Raising a lower bound for paired electrons, a few operators at a time: 6 electrons in 8 orbitals of vinyllithium with its Li–C2–C3–H5 dihedral at 0°

Vinyllithium (C₂H₃Li, SMILES [Li]C=C, with its heavy atoms numbered from the left), with its Li–C2–C3–H5 dihedral at 0°. Bond lengths in Å: C2–C3 1.33; C2–H4 1.10. We keep 6 electrons in 8 localized RHF/6-31G orbitals, and freeze the other 12. Filled in the mean field: 1 = σ(C2–C3), 2 = σ(C2–H4), 3 = π(C2–C3). Empty: 4 = sp(Li), 5 = p(Li), 6 = π*(C2–C3), 7 = σ*(C2–H4), 8 = σ*(C2–C3).

We keep only the states in which every orbital is empty or holds a pair (seniority zero), so that each orbital is a pseudospin. Let b_p remove the pair from orbital p, and n_p = b_p†b_p. Operators on different orbitals commute, b_p b_p = 0 and b_p b_p† = 1 − n_p. Then H = Σ ε_p n_p + Σ_(p<q) [V_pq n_p n_q + K_pq (b_p†b_q + b_q†b_p)], where ε is the energy of a pair, V the repulsion of two pairs and K the exchange integral. It is defined by these rounded values, in millihartree, and any others are zero.
ε1 = −5853, ε2 = −4831, ε3 = −4262, ε4 = −1394, ε5 = −1667, ε6 = −3983, ε7 = −3194, ε8 = −3365
V12 = 1608, V13 = 1854, V14 = 598, V15 = 750, V16 = 2018, V17 = 1690, V18 = 2408, V23 = 1351, V24 = 534, V25 = 643, V26 = 1596, V27 = 2238, V28 = 1663, V34 = 582, V35 = 717, V36 = 1527, V37 = 1383, V38 = 1852, V45 = 766, V46 = 588, V47 = 543, V48 = 592, V56 = 727, V57 = 653, V58 = 743, V67 = 1647, V68 = 2015, V78 = 1746
K12 = 16, K13 = 59, K15 = 3, K16 = 25, K17 = 21, K18 = 142, K23 = 14, K24 = 1, K25 = 1, K26 = 27, K27 = 159, K28 = 21, K34 = 1, K35 = 3, K36 = 129, K37 = 10, K38 = 24, K45 = 31, K47 = 1, K56 = 1, K57 = 1, K58 = 2, K67 = 21, K68 = 40, K78 = 25

E₀ is the lowest energy of this H for 3 pairs. Leaving out states can only raise the energy, so a lower bound for this H is not one for the whole active space. ⟨H⟩ is linear in the moments, the expectation values of normal-ordered products. As H is real, we can take the state to be real, so that a product and its adjoint have the same moment. Minimizing ⟨H⟩ over all values of the moments that meet a chosen set of necessary conditions is a semidefinite program, and gives a lower bound (the moment or sum-of-squares hierarchy, or bootstrap).

The conditions that we impose are:
- Products of occupations have the moments of some probability distribution over determinants with 3 pairs. Any other moment has the box bounds ±0.5.
- The square O†O has ⟨O†O⟩ ≥ 0 for every real combination O of the operators in a chosen basis, so that their moment matrix ⟨A†B⟩ is positive semidefinite. The basis can hold products of b, b† and n on up to two orbitals. The matrix has a block for each change in the number of pairs: b (with nb), b† (with nb†), b†b (with 1, n and nn), bb and b†b†. A moment enters the program when it first appears in H or in a condition, so a larger basis can bring new unknowns. So we test a candidate on the known part of its matrix, leaving out the operators whose products with it are new moments.

This H is small enough to diagonalize, so we do that first. To make a trial state, we take the main kets of the exact lowest state, and optimize and round their amplitudes. This trial state, which we don't normalize, gives an upper bound. Its kets list the orbitals that hold a pair.
ψ = 100|1 2 3⟩ − 18|1 2 6⟩ − 9|1 3 7⟩ − 6|2 3 8⟩ − 2|1 3 6⟩ + 2|1 6 7⟩ − |2 3 7⟩ + |2 6 8⟩
Its energy is U ≈ −10178.799, and its correlation energy, counted from its first ket, is 46. The orbitals hold 1.99, 1.98, 1.94, 0.00, 0.00, 0.06, 0.02 and 0.01 electrons. By the gap we mean U minus the lower bound, and by a gain or loss a rise or fall of the lower bound. We also use E₀ to judge our progress and decide when to stop.

We start with an empty basis. The bound is then −10911.

At each step we look for single operators or small groups that would rule out the current minimizer, and shortlist them, mainly by cheap estimates that use ψ. We try each candidate by solving again, and keep the one that raises the bound most per operator. Those that we show or work through are picked afterwards: the winner, and a sample that favours large gains and violations. Choices are made before rounding, and ties or very near ties are broken arbitrarily. Gains, losses and computed bounds follow from the rounded gaps, so a very small gain or loss shows as zero. Moments, matrix entries, weights and other diagnostics are each rounded from unrounded values, so they can disagree in the last digits, or show as zero when small. Numbers are computed in floating point unless they are called proved. Proved bounds are rounded outwards, and the windows between them come from the printed numbers, as do percentages. By the minimizer we mean the optimal moments, taken near their analytic centre if they aren't unique.

The dual solution is a certificate: it writes ⟨H⟩ as the bound plus nonnegative terms, such as weighted squares. A term's slack is its value in ψ, so the slacks add up to the gap and show where the bound, or ψ, falls short. In a tight certificate, an operator's square can therefore have a large weight only if the operator nearly annihilates ψ. A certificate's split into squares isn't unique, so squares that we quote in different places can come from different splits.

Step 1. The gap is 732. We try 12 candidates, and show 10.
(a) The minimizer has ⟨b7†b8⟩ = −0.5 (0.00 in ψ; coefficient 50 in ⟨H⟩, counting every term with this moment), ⟨b2†b8⟩ = −0.5 (0.00 in ψ; coefficient 42 in ⟨H⟩), ⟨b2†b7⟩ = −0.5 (−0.09 in ψ; coefficient 318 in ⟨H⟩), ⟨n2⟩ = 1, ⟨n7⟩ = 0 and ⟨n8⟩ = 0. For O = b7 + b8 + 0.6 b2,
⟨O†O⟩ = ⟨n7⟩ + ⟨n8⟩ + 0.36⟨n2⟩ + 2⟨b7†b8⟩ + 1.2⟨b2†b7⟩ + 1.2⟨b2†b8⟩ = 0.00 + 0.00 + 0.36 − 1.00 − 0.60 − 0.60 = −1.84, against 0.26 in ψ.
Adding b2, b7 and b8 would constrain ⟨b2†b7⟩, ⟨b7†b8⟩ and ⟨b2†b8⟩, whose box-bound terms have slack 131 + 25 + 21 = 177. They gain 190.
(b) The minimizer has ⟨b4†b5⟩ = −0.5 (0.00 in ψ; coefficient 62 in ⟨H⟩), ⟨b4†b7⟩ = −0.5 (0.00 in ψ; coefficient 2 in ⟨H⟩), ⟨b5†b7⟩ = −0.5 (0.00 in ψ; coefficient 2 in ⟨H⟩), ⟨n4⟩ = 0 and ⟨n5⟩ = 0. For O = b4 + b5 + b7,
⟨O†O⟩ = ⟨n4⟩ + ⟨n5⟩ + ⟨n7⟩ + 2⟨b4†b5⟩ + 2⟨b4†b7⟩ + 2⟨b5†b7⟩ = 0.00 + 0.00 + 0.00 − 1.00 − 1.00 − 1.00 = −3.00, against 0.01 in ψ.
Adding b4, b5 and b7 would constrain ⟨b4†b5⟩, ⟨b4†b7⟩ and ⟨b5†b7⟩, whose box-bound terms have slack 31 + 1 + 1 = 33. They gain 33.
(c) The minimizer has ⟨n2n7⟩ = 0. For O = b2†b7 + 0.4 n2,
⟨O†O⟩ = [⟨n7⟩ − ⟨n2n7⟩] + 0.16⟨n2⟩ + 0.8⟨b2†b7⟩ = 0.00 + 0.16 − 0.40 = −0.24, against 0.10 in ψ.
Adding n2 and b2†b7 would constrain ⟨b2†b7⟩, whose box-bound term has slack 131. They gain 144.
Gains from other candidates: b1, b6 and b8 → 195; b1, b7 and b8 → 176; b2, b6 and b7 → 192; b5, b6 and b7 → 23; b5, b6 and b8 → 43; b5, b7 and b8 → 28; b1†, b3† and b8† → 211.
We keep n2 and b2†b7. To see why b2†b7 and n2 go together, note that b2†b7|1 3 7⟩ = n2|1 2 3⟩. These kets have amplitudes −9 and 100 in ψ, so they cancel in b2†b7 + 0.09 n2. Its square averages to 0.000043 in ψ, against 0.0081 for b2†b7 alone. The new certificate has n2 in the square of b2†b7 + 0.09 n2, with weight 1765, and its cross terms with n2 supply all of the coefficient 318 of ⟨b2†b7⟩ in ⟨H⟩.

Step 2. The gap is 588. We try 14 candidates, and show 12.
Terms with most slack, taking at most one from each block: 284(0.5 + ⟨b1†b8⟩) has 125; 258(0.5 + ⟨b3†b6⟩) has 84.
(a) The minimizer has ⟨b6†b8⟩ = −0.5 (0.00 in ψ; coefficient 80 in ⟨H⟩), ⟨b1†b6⟩ = −0.5 (0.00 in ψ; coefficient 50 in ⟨H⟩), ⟨b1†b8⟩ = −0.5 (−0.06 in ψ; coefficient 284 in ⟨H⟩), ⟨n1⟩ = 1, ⟨n6⟩ = 0 and ⟨n8⟩ = 0. For O = b6 + b8 + 0.6 b1,
⟨O†O⟩ = ⟨n6⟩ + ⟨n8⟩ + 0.36⟨n1⟩ + 2⟨b6†b8⟩ + 1.2⟨b1†b6⟩ + 1.2⟨b1†b8⟩ = 0.00 + 0.00 + 0.36 − 1.00 − 0.60 − 0.60 = −1.84, against 0.32 in ψ.
Adding b1, b6 and b8 would constrain ⟨b1†b8⟩, ⟨b6†b8⟩ and ⟨b1†b6⟩, whose box-bound terms have slack 125 + 40 + 25 = 190. They gain 195.
(b) The minimizer has ⟨b2†b3⟩ = −0.5 (0.00 in ψ; coefficient 28 in ⟨H⟩), ⟨n2⟩ = 0.99, ⟨n3⟩ = 1 and ⟨n2n3⟩ = 0.99. For O = b2†b3 + 0.4 n2,
⟨O†O⟩ = [⟨n3⟩ − ⟨n2n3⟩] + 0.16⟨n2⟩ + 0.8⟨b2†b3⟩ = 0.01 + 0.16 − 0.40 = −0.23, against 0.17 in ψ.
Adding b2†b3 would bring in the new moment ⟨n2b3†b7⟩, and constrain ⟨b2†b3⟩ and ⟨b3†b7⟩, whose box-bound terms have slack 14 + 10 = 24. It gains 12.
(c) The minimizer has ⟨b1†b3⟩ = −0.5 (0.00 in ψ; coefficient 118 in ⟨H⟩) and ⟨b3†b8⟩ = −0.5 (0.00 in ψ; coefficient 48 in ⟨H⟩). For O = b1† + b3† + 0.6 b8†,
⟨O†O⟩ = [1 − ⟨n1⟩] + [1 − ⟨n3⟩] + 0.36[1 − ⟨n8⟩] + 2⟨b1†b3⟩ + 1.2⟨b1†b8⟩ + 1.2⟨b3†b8⟩ = 0.00 + 0.00 + 0.36 − 1.00 − 0.60 − 0.60 = −1.84, against 0.32 in ψ.
Adding b1†, b3† and b8† would constrain ⟨b1†b8⟩, ⟨b1†b3⟩ and ⟨b3†b8⟩, whose box-bound terms have slack 125 + 59 + 24 = 208. They gain 212.
Gains from other candidates: n1 and b1†b8 → 135; b2†b4 → 1; b2†b5 → 1; b2†b6 → 27; b1, b7 and b8 → 173; b4, b5 and b7 → 33; b5, b7 and b8 → 28; b1†, b3† and b6† → 190; n1b8† and n8b1† → 135.
We keep b1†, b3† and b8†. Note that b1†|2 3 8⟩ = b8†|1 2 3⟩. These kets have amplitudes −6 and 100 in ψ, so they cancel in b1† + 0.06 b8†. Its square averages to 0.00013 in ψ, against 0.0036 for b1† alone. The new certificate has b8† in the square of b1† + 0.17 b3† + 0.1 b8†, with weight 1475, and its cross terms with b8† supply all of the coefficient 284 of ⟨b1†b8⟩ in ⟨H⟩.

In tables, O combines the new operators, and perhaps some already in the basis, so that its square has a negative average at the minimizer.

Step 3. The gap is 376. We try 30 candidates, and show 7.
The off-diagonal moments that lower the minimizer's energy most, relative to ψ, are ⟨b3†b6⟩ = −0.5 (−0.17 in ψ; coefficient 258 in ⟨H⟩), ⟨b6†b8⟩ = −0.5 (0.00 in ψ; coefficient 80 in ⟨H⟩) and ⟨b4†b5⟩ = −0.5 (0.00 in ψ; coefficient 62 in ⟨H⟩).
The minimizer has ⟨b2†b3⟩ = −0.5 (0.00 in ψ; coefficient 28 in ⟨H⟩), ⟨n2⟩ = 0.99 and ⟨n3⟩ = 1.00. For O = b2† + b3†,
⟨O†O⟩ = [1 − ⟨n2⟩] + [1 − ⟨n3⟩] + 2⟨b2†b3⟩ = 0.01 + 0.00 − 1.00 = −0.99, against 0.05 in ψ.
Adding b2† would constrain ⟨b2†b8⟩, ⟨b1†b2⟩ and ⟨b2†b3⟩, whose box-bound terms have slack 21 + 16 + 14 = 51. It gains 47.
Other candidates:
add | O | ⟨O†O⟩ | in ψ | gain
b2†b8 | b2†b8 + 0.4 n2 | −0.24 | 0.16 | 20
n3, b3†b6 | b3†b6 + 0.4 n3 | −0.24 | 0.047 | 98
b3, b6, b8 | b6 + 0.9 b8 + 0.3 b3 | −1.1 | 0.02 | 134
b2†, b6† | b2† + b3† + 0.6 b6† | −1.8 | 0.16 | 210
b6† | b1† + b3† + 0.7 b6† | −0.90 | 0.27 | 136
n1b5† | b1† + 0.4 n1b5† | −0.23 | 0.16 | 2
We keep b6†. Note that b3†|1 2 6⟩ = b6†|1 2 3⟩. These kets have amplitudes −18 and 100 in ψ, so they cancel in b3† + 0.18 b6†. Its square averages to 0.00002 in ψ, against 0.031 for b3† alone. The new certificate has b6† in the square of b3† + 0.19 b1† + 0.18 b6† + 0.04 b8†, with weight 707, and its cross terms with b6† supply all of the coefficient 258 of ⟨b3†b6⟩ in ⟨H⟩.

Step 4. The gap is 240.1. We try 30 candidates, and show 11.
Slack in each block or other part of the certificate, leaving out any that rounds to zero: box bounds 233, determinants 4, b† 3.
(a) The minimizer has ⟨b2†b6⟩ = −0.5 (−0.02 in ψ; coefficient 54 in ⟨H⟩), ⟨n6⟩ = 0.04 and ⟨n2n6⟩ = 0.03. For O = n6b2† + 0.4 b6†,
⟨O†O⟩ = [⟨n6⟩ − ⟨n2n6⟩] + 0.16[1 − ⟨n6⟩] + 0.8⟨b2†b6⟩ = 0.01 + 0.15 − 0.40 = −0.24, against 0.14 in ψ.
Adding n6b2† would bring in the new moments ⟨n6b1†b2⟩, ⟨n6b2†b3⟩ and ⟨n6b2†b8⟩, and constrain ⟨b2†b6⟩, whose box-bound term has slack 26. It gains 21.9.
(b) The minimizer has ⟨b1†b2⟩ = −0.5 (0.00 in ψ; coefficient 32 in ⟨H⟩), ⟨n1⟩ = 0.99 and ⟨n2⟩ = 0.99. For O = b1† + b2†,
⟨O†O⟩ = [1 − ⟨n1⟩] + [1 − ⟨n2⟩] + 2⟨b1†b2⟩ = 0.01 + 0.01 − 1.00 = −0.98, against 0.01 in ψ.
Adding b2† would constrain ⟨b2†b6⟩, ⟨b2†b8⟩, ⟨b1†b2⟩ and ⟨b2†b3⟩, whose box-bound terms have slack 26 + 21 + 16 + 14 = 77. It gains 73.8.
(c) The minimizer has ⟨b6†b7⟩ = −0.5 (0.00 in ψ; coefficient 42 in ⟨H⟩), ⟨b7†b8⟩ = −0.5 (0.00 in ψ; coefficient 50 in ⟨H⟩), ⟨b6†b8⟩ = −0.5 (0.00 in ψ; coefficient 80 in ⟨H⟩), ⟨n7⟩ = 0.01 and ⟨n8⟩ = 0. For O = b6 + b7 + b8,
⟨O†O⟩ = ⟨n6⟩ + ⟨n7⟩ + ⟨n8⟩ + 2⟨b6†b7⟩ + 2⟨b6†b8⟩ + 2⟨b7†b8⟩ = 0.04 + 0.01 + 0.00 − 1.00 − 1.00 − 1.00 = −2.95, against 0.05 in ψ.
Adding b6, b7 and b8 would constrain ⟨b6†b8⟩, ⟨b7†b8⟩ and ⟨b6†b7⟩, whose box-bound terms have slack 34 + 25 + 21 = 80. They gain 79.5.
Gains from other candidates: b2†b5 → 1.0; n6 and b6†b8 → 34.3; b8†b6 and n8 → 34.3; b2, b6 and b8 → 70.6; b6 and b8 → 34.3; b2†, b5† and b7† → 126.9; n1b7† → 18.6; n6b8† → 20.0.
We keep b2†. The new certificate has b2† in the square of b2† + 0.13 b6† + 0.1 b8† + 0.07 b1† + …, with weight 214, and its cross terms with b2† supply all of the coefficient 54 of ⟨b2†b6⟩ in ⟨H⟩.

Step 5. The gap is 166.3. We try 30 candidates, and show 10.
Terms with most slack: 64(0.5 + ⟨b6†b8⟩) has 32; 62(0.5 + ⟨b4†b5⟩) has 31.
(a) The minimizer has ⟨b3†b7⟩ = −0.5 (0.00 in ψ; coefficient 20 in ⟨H⟩), ⟨b1†b7⟩ = −0.5 (−0.01 in ψ; coefficient 42 in ⟨H⟩), ⟨n1⟩ = 0.99, ⟨n3⟩ = 0.97, ⟨n7⟩ = 0.01 and ⟨b1†b3⟩ = 0.00. For O = b1† + b3† + 0.7 b7†,
⟨O†O⟩ = [1 − ⟨n1⟩] + [1 − ⟨n3⟩] + 0.49[1 − ⟨n7⟩] + 2⟨b1†b3⟩ + 1.4⟨b1†b7⟩ + 1.4⟨b3†b7⟩ = 0.01 + 0.03 + 0.49 + 0.00 − 0.70 − 0.70 = −0.87, against 0.51 in ψ.
Adding b7† would constrain ⟨b7†b8⟩, ⟨b6†b7⟩, ⟨b1†b7⟩ and ⟨b3†b7⟩, whose box-bound terms have slack 25 + 21 + 21 + 10 = 77. It gains 43.3.
(b) The minimizer has ⟨b1†b5⟩ = −0.5 (0.00 in ψ; coefficient 6 in ⟨H⟩), ⟨b3†b5⟩ = −0.5 (0.00 in ψ; coefficient 6 in ⟨H⟩) and ⟨n5⟩ = 0. For O = b1† + b3† + 0.7 b5†,
⟨O†O⟩ = [1 − ⟨n1⟩] + [1 − ⟨n3⟩] + 0.49[1 − ⟨n5⟩] + 2⟨b1†b3⟩ + 1.4⟨b1†b5⟩ + 1.4⟨b3†b5⟩ = 0.01 + 0.03 + 0.49 + 0.00 − 0.70 − 0.70 = −0.87, against 0.53 in ψ.
Adding b5† would constrain ⟨b1†b5⟩, ⟨b3†b5⟩, ⟨b5†b8⟩, ⟨b2†b5⟩ and ⟨b5†b6⟩, whose box-bound terms have slack 3 + 3 + 2 + 1 + 1 = 10. It gains 8.1.
(c) The minimizer has ⟨b4†b5⟩ = −0.5 (0.00 in ψ; coefficient 62 in ⟨H⟩), ⟨n4⟩ = 0 and ⟨n4n5⟩ = 0. For O = b5†b4 + n5,
⟨O†O⟩ = [⟨n4⟩ − ⟨n4n5⟩] + ⟨n5⟩ + 2⟨b4†b5⟩ = 0.00 + 0.00 − 1.00 = −1.00, against 0 in ψ.
Adding b5†b4 and n5 would bring in the new moments ⟨n2b4†b5⟩, ⟨b2†b4†b5b7⟩ and ⟨n5b2†b7⟩, and constrain ⟨b4†b5⟩, whose box-bound term has slack 31. They gain 31.0, though neither helps alone.
Gains from other candidates: b6, b7 and b8 → 77.6; b4† → 1.6; b5† and b7† → 53.1; n2b4† → 0.8; n3b5† → 2.4; n6b7† → 13.2; n8b7† → 24.4.
We keep b7†. Note that b2†|1 3 7⟩ = b7†|1 2 3⟩. These kets have amplitudes −9 and 100 in ψ, so they cancel in b2† + 0.09 b7†. Its square averages to 0.00043 in ψ, against 0.0085 for b2† alone. The new certificate has b7† in the square of b2† + 0.22 b7† + 0.16 b1† + 0.16 b6† + …, with weight 605, and its cross terms with b7† supply all of the coefficient 42 of ⟨b1†b7⟩ in ⟨H⟩.

Step 6. The gap is 123.0. We try 30 candidates, and show 9.
Slack by part: box bounds 67, determinants 4, b† 52.
Terms with most slack: the square of b1† + 0.83 b8† + 0.82 b6† + 0.77 b7† + … with weight 31 has 51; 62(0.5 + ⟨b4†b5⟩) has 31.
(a) The minimizer has ⟨b4†b5⟩ = −0.5 (0.00 in ψ; coefficient 62 in ⟨H⟩), ⟨n4⟩ = 0, ⟨n5⟩ = 0 and ⟨n4n5⟩ = 0. For O = b5†b4 + n5,
⟨O†O⟩ = [⟨n4⟩ − ⟨n4n5⟩] + ⟨n5⟩ + 2⟨b4†b5⟩ = 0.00 + 0.00 − 1.00 = −1.00, against 0 in ψ.
Adding b5†b4 and n5 would bring in the new moments ⟨n2b4†b5⟩, ⟨b2†b4†b5b7⟩ and ⟨n5b2†b7⟩, and constrain ⟨b4†b5⟩, whose box-bound term has slack 31. They gain 31.0, though neither helps alone.
(b) The minimizer has ⟨b2†b4⟩ = −0.5 (0.00 in ψ; coefficient 2 in ⟨H⟩), ⟨b3†b4⟩ = −0.5 (0.00 in ψ; coefficient 2 in ⟨H⟩), ⟨n2⟩ = 0.99, ⟨n3⟩ = 0.98 and ⟨b2†b3⟩ = −0.01. For O = b2† + b3† + 0.7 b4†,
⟨O†O⟩ = [1 − ⟨n2⟩] + [1 − ⟨n3⟩] + 0.49[1 − ⟨n4⟩] + 2⟨b2†b3⟩ + 1.4⟨b2†b4⟩ + 1.4⟨b3†b4⟩ = 0.01 + 0.02 + 0.49 − 0.02 − 0.70 − 0.70 = −0.90, against 0.54 in ψ.
Adding b4† would bring in the new moments ⟨b1†b4⟩, ⟨b4†b6⟩ and ⟨b4†b8⟩, and constrain ⟨b2†b4⟩, ⟨b3†b4⟩ and ⟨b4†b7⟩, whose box-bound terms have slack 1 + 1 + 1 = 3. It gains 2.0.
(c) The minimizer has ⟨b6†b8⟩ = −0.5 (0.00 in ψ; coefficient 80 in ⟨H⟩), ⟨n8⟩ = 0 and ⟨n6n8⟩ = 0. For O = n8b6† + 0.4 b8†,
⟨O†O⟩ = [⟨n8⟩ − ⟨n6n8⟩] + 0.16[1 − ⟨n8⟩] + 0.8⟨b6†b8⟩ = 0.00 + 0.16 − 0.40 = −0.24, against 0.16 in ψ.
Adding n8b6† would bring in 4 new moments, and constrain ⟨b6†b8⟩, whose box-bound term has slack 17. It gains 32.3.
Gains from other candidates: b4 and b5 → 31.0; b5† → 9.8; n1b5† → 2.8; n6b5† → 0.7; n7b6† → 13.4; n6b8† → 19.8.
We keep n8b6†. The new certificate has n8b6† in the square of n8b6† + 0.03 b8†, with weight 1003, and its cross terms with n8b6† supply 68 of the coefficient 80 of ⟨b6†b8⟩ in ⟨H⟩.

Step 7. The gap is 90.7. We try 30 candidates, and show 7.
Slack by part: box bounds 83, determinants 1, b† 7.
Terms with most slack: 62(0.5 + ⟨b4†b5⟩) has 31; 42(0.5 + ⟨b7†b8⟩) has 21.
(a) The minimizer has ⟨b4†b5⟩ = −0.5 (0.00 in ψ; coefficient 62 in ⟨H⟩), ⟨n4⟩ = 0.00 and ⟨n5⟩ = 0. For O = b4 + b5,
⟨O†O⟩ = ⟨n4⟩ + ⟨n5⟩ + 2⟨b4†b5⟩ = 0.00 + 0.00 − 1.00 = −1.00, against 0 in ψ.
Adding b4 and b5 would constrain ⟨b4†b5⟩, whose box-bound term has slack 31. They gain 31.0.
(b) The minimizer has ⟨b7†b8⟩ = −0.5 (0.00 in ψ; coefficient 50 in ⟨H⟩), ⟨n8⟩ = 0.00 and ⟨n7n8⟩ = 0. For O = n8b7† + 0.4 b8†,
⟨O†O⟩ = [⟨n8⟩ − ⟨n7n8⟩] + 0.16[1 − ⟨n8⟩] + 0.8⟨b7†b8⟩ = 0.00 + 0.16 − 0.40 = −0.24, against 0.16 in ψ.
Adding n8b7† would bring in the new moments ⟨n8b1†b7⟩, ⟨n8b2†b7⟩ and ⟨n8b3†b7⟩, and constrain ⟨b7†b8⟩, whose box-bound term has slack 21. It gains 19.2.
Gains from other candidates: n4 and b4†b5 → 31.0; b4† → 1.9; b5† → 8.8; n4b5† and n5b4† → 31.0; n8b5† → 1.9.
We keep n8b7†.

Step 8. The gap is 71.5. We try 30 candidates, and show 11.
(a) The minimizer has ⟨b2†b4⟩ = −0.5 (0.00 in ψ; coefficient 2 in ⟨H⟩), ⟨b3†b4⟩ = −0.5 (0.00 in ψ; coefficient 2 in ⟨H⟩), ⟨n2⟩ = 0.99, ⟨n3⟩ = 0.97, ⟨n4⟩ = 0.00 and ⟨b2†b3⟩ = 0.00. For O = b2† + 0.9 b3† + 0.7 b4†,
⟨O†O⟩ = [1 − ⟨n2⟩] + 0.81[1 − ⟨n3⟩] + 0.49[1 − ⟨n4⟩] + 1.8⟨b2†b3⟩ + 1.4⟨b2†b4⟩ + 1.26⟨b3†b4⟩ = 0.01 + 0.02 + 0.49 + 0.00 − 0.70 − 0.63 = −0.81, against 0.53 in ψ.
Adding b4† would bring in 5 new moments, and constrain ⟨b2†b4⟩, ⟨b3†b4⟩ and ⟨b4†b7⟩, whose box-bound terms have slack 1 + 1 + 1 = 3. It gains 1.9.
(b) The minimizer has ⟨b4†b5⟩ = −0.5 (0.00 in ψ; coefficient 62 in ⟨H⟩), ⟨n5⟩ = 0 and ⟨n4n5⟩ = 0. For O = n4 + b4†b5,
⟨O†O⟩ = ⟨n4⟩ + [⟨n5⟩ − ⟨n4n5⟩] + 2⟨b4†b5⟩ = 0.00 + 0.00 − 1.00 = −1.00, against 0 in ψ.
Adding n4 and b4†b5 would bring in the new moments ⟨n2b4†b5⟩, ⟨n4b2†b7⟩ and ⟨b2†b5†b4b7⟩, and constrain ⟨b4†b5⟩, whose box-bound term has slack 31. They gain 31.0, though neither helps alone.
Gains from other candidates: b5†b4 and n5 → 31.0; b4 and b5 → 31.0; b5† → 8.3; n2b4† → 0.9; n4b5† and n5b4† → 31.0; n7b4† → 0.8; n8b5† → 1.8; n7b6† → 14.7; n6b8† → 2.2.
We keep n4 and b4†b5. The new certificate has n4 in the square of b4†b5 + 0.63 n4, with weight 49, and its cross terms with n4 supply all of the coefficient 62 of ⟨b4†b5⟩ in ⟨H⟩.

Step 9. The gap is 40.5. We try 31 candidates, and show 7.
Slack by part: box bounds 30.8, determinants 0.2, b†b 0.1, b† 9.4.
Terms with most slack: 34(0.5 + ⟨b6†b7⟩) has 17; the square of b1† + 0.94 n8b6† + 0.51 n8b7† + 0.42 b2† + … with weight 334 has 7.
Off the diagonal, the energy is lowered most by ⟨b6†b7⟩ = −0.5 (0.00 in ψ; coefficient 42 in ⟨H⟩), ⟨b1†b8⟩ = −0.091 (−0.059 in ψ; coefficient 284 in ⟨H⟩), ⟨b6†b8⟩ = −0.05 (0.00 in ψ; coefficient 80 in ⟨H⟩) and ⟨b1†b5⟩ = −0.5 (0.00 in ψ; coefficient 6 in ⟨H⟩).
add | O | ⟨O†O⟩ | in ψ | gain
1, b7†b6, n7 | b7†b6 + 0.9 n7 + 0.3 | −1.1 | 0.14 | 16.2
b4†b7 | n4 + b4†b7 | −1.0 | 0.01 | 1.0
n6, b6†b7 | n6 + b6†b7 | −1.0 | 0.04 | 16.4
b6, b7 | b6 + b7 | −1.0 | 0.04 | 16.2
b5† | b1† + b2† + 0.7 b5† | −0.89 | 0.50 | 8.3
n7b6† | n7b6† + 0.4 b7† | −0.24 | 0.17 | 14.7
n7b8† | n7b8† + n8b7† | −0.10 | 0.013 | 1.7
We keep n7b6†. The new certificate has n7b6† in the square of n8b7† − 0.89 n7b6† − 0.58 n8b6† − 0.08 b7† + …, with weight 231, and its cross terms with n7b6† supply 33 of the coefficient 42 of ⟨b6†b7⟩ in ⟨H⟩.

Step 10. The gap is 25.80. We try 30 candidates, and show 11.
(a) The minimizer has ⟨b5†b8⟩ = −0.5 (0.00 in ψ; coefficient 4 in ⟨H⟩), ⟨b1†b5⟩ = −0.5 (0.00 in ψ; coefficient 6 in ⟨H⟩), ⟨n1⟩ = 0.99, ⟨n5⟩ = 0.00, ⟨n8⟩ = 0.00 and ⟨b1†b8⟩ = −0.09. For O = b5 + 0.9 b8 + 0.4 b1,
⟨O†O⟩ = ⟨n5⟩ + 0.81⟨n8⟩ + 0.16⟨n1⟩ + 1.8⟨b5†b8⟩ + 0.8⟨b1†b5⟩ + 0.72⟨b1†b8⟩ = 0.00 + 0.00 + 0.16 − 0.90 − 0.40 − 0.06 = −1.20, against 0.12 in ψ.
Adding b1, b5 and b8 would constrain ⟨b1†b5⟩ and ⟨b5†b8⟩, whose box-bound terms have slack 3.0 + 2.0 = 5.0. They gain 6.03.
(b) The minimizer has ⟨b4†b7⟩ = −0.5 (0.00 in ψ; coefficient 2 in ⟨H⟩), ⟨n4⟩ = 0.00, ⟨n7⟩ = 0.01 and ⟨n4n7⟩ = 0. For O = n4 + b4†b7,
⟨O†O⟩ = ⟨n4⟩ + [⟨n7⟩ − ⟨n4n7⟩] + 2⟨b4†b7⟩ = 0.00 + 0.01 − 1.00 = −0.99, against 0.01 in ψ.
Adding b4†b7 would bring in the new moments ⟨n2b4†b7⟩, ⟨n7b2†b4⟩ and ⟨n4b5†b7⟩, and constrain ⟨b4†b7⟩ and ⟨b5†b7⟩, whose box-bound terms have slack 1.0 + 1.0 = 2.0. It gains 1.00.
(c) The minimizer has ⟨b2†b5⟩ = −0.5 (0.00 in ψ; coefficient 2 in ⟨H⟩), ⟨n2⟩ = 0.99 and ⟨b1†b2⟩ = 0.00. For O = b1† + b2† + 0.7 b5†,
⟨O†O⟩ = [1 − ⟨n1⟩] + [1 − ⟨n2⟩] + 0.49[1 − ⟨n5⟩] + 2⟨b1†b2⟩ + 1.4⟨b1†b5⟩ + 1.4⟨b2†b5⟩ = 0.01 + 0.01 + 0.49 + 0.00 − 0.70 − 0.70 = −0.89, against 0.50 in ψ.
Adding b5† would bring in the new moments ⟨n7b5†b6⟩, ⟨n8b5†b6⟩ and ⟨n8b5†b7⟩, and constrain ⟨b1†b5⟩, ⟨b3†b5⟩, ⟨b5†b8⟩, ⟨b2†b5⟩ and 2 more, whose box-bound terms have slack 3.0 + 3.0 + 2.0 + 1.0 + 2.0 = 11.0. It gains 8.10.
Gains from other candidates: b2†b4 → 0.97; b2†b5 → 0.96; b4†b3 → 0.97; b8†b5 and n8 → 2.02; b5 and b8 → 2.00; n1b5† → 2.66; n3b4† → 0.78; n7b4† → 0.81.
We keep b5†. The new certificate has b5† in the square of b1† + b3† + 0.33 b2† + 0.006 b5† + …, with weight 497, and its cross terms with b5† supply all of the coefficient 6 of ⟨b3†b5⟩ in ⟨H⟩.

Step 11. The gap is 17.70. We try 30 candidates, and show 9.
Slack by part: box bounds 5.9, determinants 0.3, b† 11.5.
(a) The minimizer has ⟨b6†b7⟩ = −0.089 (0.00 in ψ; coefficient 42 in ⟨H⟩), ⟨n6⟩ = 0.04, ⟨n7⟩ = 0.01 and ⟨n6n7⟩ = 0. For O = n7b6† + 0.9 n6b7†,
⟨O†O⟩ = [⟨n7⟩ − ⟨n6n7⟩] + 0.81[⟨n6⟩ − ⟨n6n7⟩] + 1.8⟨b6†b7⟩ = 0.010 + 0.032 − 0.160 = −0.118, against 0.036 in ψ.
Adding n6b7† would bring in 5 new moments. It gains 2.05.
(b) The minimizer has ⟨b5†b7⟩ = −0.5 (0.00 in ψ; coefficient 2 in ⟨H⟩), ⟨n5⟩ = 0.00 and ⟨n5n7⟩ = 0. For O = n5b7† + n7b5†,
⟨O†O⟩ = [⟨n5⟩ − ⟨n5n7⟩] + [⟨n7⟩ − ⟨n5n7⟩] + 2⟨b5†b7⟩ = 0.00 + 0.01 − 1.00 = −0.99, against 0.01 in ψ.
Adding n5b7† and n7b5† would bring in 11 new moments. They gain 0.92, and separately they gain 0.81 and 0.80.
(c) The minimizer has ⟨b4†b7⟩ = −0.5 (0.00 in ψ; coefficient 2 in ⟨H⟩), ⟨n4⟩ = 0.00 and ⟨n4n7⟩ = 0. For O = n4 + b4†b7,
⟨O†O⟩ = ⟨n4⟩ + [⟨n7⟩ − ⟨n4n7⟩] + 2⟨b4†b7⟩ = 0.00 + 0.01 − 1.00 = −0.99, against 0.01 in ψ.
Adding b4†b7 would bring in the new moments ⟨n2b4†b7⟩, ⟨n7b2†b4⟩ and ⟨n4b5†b7⟩. It gains 1.00.
Gains from other candidates: the constant, b8†b5 and n8 → 1.66; b2†b4 → 0.96; b8†b5 and n8 → 1.66; b5 and b8 → 1.64; b4† → 1.88; n3b4† → 0.79.
We keep n6b7†. The new certificate has n6b7† in the square of n8b7† − 0.72 n8b6† − 0.47 n7b6† − 0.14 n6b7† + …, with weight 255, and its cross terms with n6b7† supply 33 of the coefficient 42 of ⟨b6†b7⟩ in ⟨H⟩.

Step 12. The gap is 15.65. We try 30 candidates, and show 8.
Off the diagonal, the energy is lowered most by ⟨b1†b8⟩ = −0.088 (−0.059 in ψ; coefficient 284 in ⟨H⟩), ⟨b6†b8⟩ = −0.05 (0.00 in ψ; coefficient 80 in ⟨H⟩) and ⟨b7†b8⟩ = −0.05 (0.00 in ψ; coefficient 50 in ⟨H⟩).
add | O | ⟨O†O⟩ | in ψ | gain
b4†b7 | n4 + b4†b7 | −1.0 | 0.01 | 1.00
n5, b5†b8 | n5 + b5†b8 | −1.0 | <0.01 | 1.63
b8†b5, b8†b7, n8 | b8†b5 + 0.7 b8†b7 + 0.7 n8 | −1.5 | 0.01 | 3.78
b5, b8 | b5 + b8 | −1.0 | <0.01 | 1.63
b4† | b2† + 0.9 b3† + 0.7 b4† | −0.80 | 0.53 | 1.87
n7b5† | n7b5† + 0.4 b7† | −0.23 | 0.17 | 0.93
n5b8† | n5b8† + 0.4 b5† | −0.24 | 0.16 | 1.59
n6b8† | n8b6† + 0.7 n6b8† | −0.046 | 0.019 | 1.89
We keep n6b8†. The new certificate has n6b8† in the square of n8b6† + 0.14 n7b6† + 0.14 n6b8† + 0.07 n6b7†, with weight 218, and its cross terms with n6b8† supply 59 of the coefficient 80 of ⟨b6†b8⟩ in ⟨H⟩.

Step 13. The gap is 13.76. We try 30 candidates, and show 6.
add | O | ⟨O†O⟩ | in ψ | gain
b4†b7 | n4 + b4†b7 | −1.0 | 0.01 | 1.00
b4† | b2† + 0.9 b3† + 0.7 b4† | −0.80 | 0.53 | 1.86
n8b1† | n8b1† + 0.1 b8† | −0.0072 | 0.0017 | 2.38
n5b3† | n5b3† − 0.1 b5† | −0.011 | 0.010 | 0.34
n5b8† | n5b8† + 0.4 b5† | −0.24 | 0.16 | 1.59
n8b5† | n8b5† + 0.4 b8† | −0.24 | 0.16 | 1.54
We keep n8b1†. Note that n8b1†|2 3 8⟩ = b8†|1 2 3⟩. These kets have amplitudes −6 and 100 in ψ, so they cancel in n8b1† + 0.06 b8†. Its square averages to 0.000032 in ψ, against 0.0035 for n8b1† alone. The new certificate has n8b1† in the square of n8b1† + 0.06 b8†, with weight 591, and its cross terms with n8b1† supply 76 of the coefficient 284 of ⟨b1†b8⟩ in ⟨H⟩.

Step 14. The gap is 11.38. We try 30 candidates, and show 10.
Slack by part: box bounds 5.9, determinants 0.2, b† 5.3.
Terms with most slack: the square of n8b7† + 0.68 b2† + 0.59 b3† + 0.39 b1† + … with weight 250 has 3.6; 3.4(0.5 + ⟨b5†b8⟩) has 1.7.
Off the diagonal, the energy is lowered most by ⟨b7†b8⟩ = −0.06 (0.00 in ψ; coefficient 50 in ⟨H⟩), ⟨b5†b8⟩ = −0.5 (0.00 in ψ; coefficient 4 in ⟨H⟩), ⟨b1†b8⟩ = −0.064 (−0.059 in ψ; coefficient 284 in ⟨H⟩) and ⟨b3†b8⟩ = −0.024 (0.000 in ψ; coefficient 48 in ⟨H⟩).
add | O | ⟨O†O⟩ | in ψ | gain
b4†b2 | n4 + 0.4 b4†b2 | −0.24 | 0.16 | 0.96
b4†b3 | n4 + 0.4 b4†b3 | −0.24 | 0.15 | 0.96
b4†b7 | n4 + b4†b7 | −1.0 | 0.01 | 1.00
n5, b5†b8 | n5 + b5†b8 | −1.0 | <0.01 | 1.70
b7†b4, n7 | b7†b4 + n7 | −1.0 | 0.01 | 1.00
b5, b8 | b5 + b8 | −1.0 | <0.01 | 1.70
b4† | b2† + 0.9 b3† + 0.7 b4† | −0.80 | 0.53 | 1.86
n6b5† | n6b5† + 0.4 b6† | −0.21 | 0.19 | 0.26
n5b8†, n8b5† | n5b8† + n8b5† | −1.0 | <0.01 | 1.70
n7b8† | n7b8† + n8b7† | −0.11 | 0.013 | 2.34
We keep n7b8†. The new certificate has n7b8† in the square of n8b7† + 0.63 n7b8† + 0.24 n8b6† + 0.12 n7b6† + …, with weight 34, and its cross terms with n7b8† supply 43 of the coefficient 50 of ⟨b7†b8⟩ in ⟨H⟩.

Step 15. The gap is 9.04. We try 30 candidates, and show 6.
add | O | ⟨O†O⟩ | in ψ | gain
b4†b7 | n4 + b4†b7 | −1.0 | 0.01 | 1.00
b5, b8 | b5 + b8 | −1.0 | <0.01 | 1.72
b4† | b2† + 0.9 b3† + 0.7 b4† | −0.80 | 0.53 | 1.86
n2b4† | b2† + 0.4 n2b4† | −0.23 | 0.17 | 0.90
n3b4† | b3† + 0.4 n3b4† | −0.21 | 0.19 | 0.78
n8b5† | n8b5† + 0.4 b8† | −0.24 | 0.16 | 1.52
We keep b4†. The new certificate has b4† in the square of b2† + b3† + 0.16 b6† + 0.04 b4† + …, with weight 23, and its cross terms with b4† supply all of the coefficient 2 of ⟨b2†b4⟩ in ⟨H⟩.

Step 16. The gap is 7.18. We try 30 candidates, and show 6.
Slack by part: box bounds 3.9, determinants 0.2, b† 3.1.
Terms with most slack: 3.3(0.5 + ⟨b5†b8⟩) has 1.7; the square of b3† + 0.93 b2† + 0.25 n8b6† + 0.22 b1† + … with weight 353 has 1.2; 1.8(0.5 + ⟨b4†b7⟩) has 0.9.
Off the diagonal, the energy is lowered most by ⟨b5†b8⟩ = −0.5 (0.00 in ψ; coefficient 4 in ⟨H⟩), ⟨b3†b8⟩ = −0.026 (0.000 in ψ; coefficient 48 in ⟨H⟩) and ⟨b4†b7⟩ = −0.5 (0.00 in ψ; coefficient 2 in ⟨H⟩).
add | O | ⟨O†O⟩ | in ψ | gain
b4†b6 | n4 − b4†b6 | −1.0 | 0.03 | 0.20
b4†b7 | n4 + b4†b7 | −1.0 | 0.01 | 0.91
b5, b8 | b5 + b8 | −1.0 | <0.01 | 1.72
n4b6† | n4b6† − 0.4 b4† | −0.24 | 0.16 | 0.20
n4b8† | n4b8† − 0.4 b4† | −0.21 | 0.16 | 0.04
n5b8† | n5b8† + 0.4 b5† | −0.24 | 0.16 | 1.68
We keep n5b8†. The new certificate has n5b8† in the square of b1† − n8b1† + 0.71 n5b8† + 0.024 b5† + …, with weight 100, and its cross terms with n5b8† supply 3.4 of the coefficient 4 of ⟨b5†b8⟩ in ⟨H⟩.

With 20 operators added, the bound is −10184.30 and the gap is 5.50. We stop here to keep the program small.

Gains from completing one block: b†b → 4.90; b → 4.90; b† → 4.22; bb → 1.00; b†b† → 0.02.
Putting every allowed operator into the basis would leave a gap of 0.600.

To see which of the first 15 choices still matter, we take each out of the final basis in turn:
operators | gain when added | loss if removed now
n2, b2†b7 | 144 | 3.14
b1†, b3†, b8† | 212 | 434
b6† | 136 | 156.5
b2† | 73.8 | 79.6
b7† | 43.3 | 36.7
n8b6† | 32.3 | 12.44
n8b7† | 19.2 | 3.75
n4, b4†b5 | 31.0 | 30.9
n7b6† | 14.7 | 5.66
b5† | 8.10 | 9.70
n6b7† | 2.05 | 2.55
n6b8† | 1.89 | 3.53
n8b1† | 2.38 | 4.14
n7b8† | 2.34 | 2.36
b4† | 1.86 | 1.86

For a proof in whole numbers, we take the conditions that we chose, and leave out operators or split blocks wherever that loses little. We then search for whole numbers near their sum-of-squares certificate for 20⟨H⟩, by lattice reduction and simulated annealing, having found nothing good enough for 2⟨H⟩, 4⟨H⟩ or 10⟨H⟩. Each Gram matrix Z below is given by its lower triangle. It is positive semidefinite, since in Gaussian elimination every pivot is positive, and so Σ Z_AB ⟨A†B⟩ ≥ 0.

b2†b7: 13418
n2: 1186 105
Pivots: 13418, 0.17

n4: 921
b4†b5: 620 559
Pivots: 921, 142

n8b1†: 30920
b2†: 0 20999
b1†: −1082 320 19131
b3†: 0 280 1180 13853
n5b8†: 750 0 −750 0 671
b6†: 0 540 500 2580 0 499
b7†: 0 1994 420 200 0 90 201
b8†: 1760 420 1080 480 0 116 68 189
b5†: 0 20 60 60 34 14 6 6 4
b4†: 0 20 0 20 0 2 2 0 0 2
Pivots: 30920, 20999, 19088, 13777, 625, 3.1, 1.5, 0.43, 0.22, 0.08

n8b6†: 2289
n8b7†: 479 804
n7b6†: −689 −117 626
n7b8†: 234 432 −6 269
n6b8†: 684 122 −228 51 210
n6b7†: −362 −54 330 0 −122 186
Pivots: 2289, 704, 418, 31, 3.1, 11

Subtract the averages of all these from 20⟨H⟩. For example, these coefficients of 20⟨H⟩ split as follows:
⟨b1†b2⟩: 640 = 640 (b†)
⟨b1†b7⟩: 840 = 840 (b†)
⟨b1†b8⟩: 5680 = 5680 (b†)
⟨b2†b3⟩: 560 = 560 (b†)
⟨b2†b6⟩: 1080 = 1080 (b†)
⟨b2†b7⟩: 6360 = 2372 (b†b) + 3988 (b†)
⟨b3†b6⟩: 5160 = 5160 (b†)
⟨b3†b7⟩: 400 = 400 (b†)
⟨b6†b7⟩: 840 = 840 (b†)
⟨b7†b8⟩: 1000 = 1000 (b†)
The part of the remainder that has only occupations is −54878 − 97929⟨n1⟩ − 75726⟨n2⟩ − 71387⟨n3⟩ − 28799⟨n4⟩ − 34566⟨n5⟩ − 79557⟨n6⟩ − 77992⟨n7⟩ − 98960⟨n8⟩ + 32160⟨n1n2⟩ + 37080⟨n1n3⟩ + 11960⟨n1n4⟩ + 15000⟨n1n5⟩ + 40360⟨n1n6⟩ + 33800⟨n1n7⟩ + 76916⟨n1n8⟩ + 27020⟨n2n3⟩ + 10680⟨n2n4⟩ + 12860⟨n2n5⟩ + 31920⟨n2n6⟩ + 58178⟨n2n7⟩ + 33260⟨n2n8⟩ + 11640⟨n3n4⟩ + 14340⟨n3n5⟩ + 30540⟨n3n6⟩ + 27660⟨n3n7⟩ + 37040⟨n3n8⟩ + 15879⟨n4n5⟩ + 11760⟨n4n6⟩ + 10860⟨n4n7⟩ + 11840⟨n4n8⟩ + 14540⟨n5n6⟩ + 13060⟨n5n7⟩ + 15531⟨n5n8⟩ + 33650⟨n6n7⟩ + 42907⟨n6n8⟩ + 37371⟨n7n8⟩ − 1384⟨n6n7n8⟩.
Its lowest values on determinants are −203660 on n1n2n3, −203650 on n1n2n6, −203646 on n1n3n7, −203631 on n2n3n8, −203505 on n1n5n7 and −203079 on n1n2n5.
The rest is −4⟨b4†b6⟩ + 36⟨b4†b7⟩ + 12⟨b5†b6⟩ + 28⟨b5†b7⟩, which by the box bounds is at least −40.
So E₀ ≥ −203700/20. The computed bound was −10184.30, so this shorter proof gives up 0.70.

With the trial state, we have proved −10185.00 ≤ E₀ ≤ −10178.79, a window of 6.21, or 14% of ψ's correlation energy. Our earlier diagonalization gave E₀ ≈ −10179.40, so the lower bound is off by 5.60 and the upper by 0.61.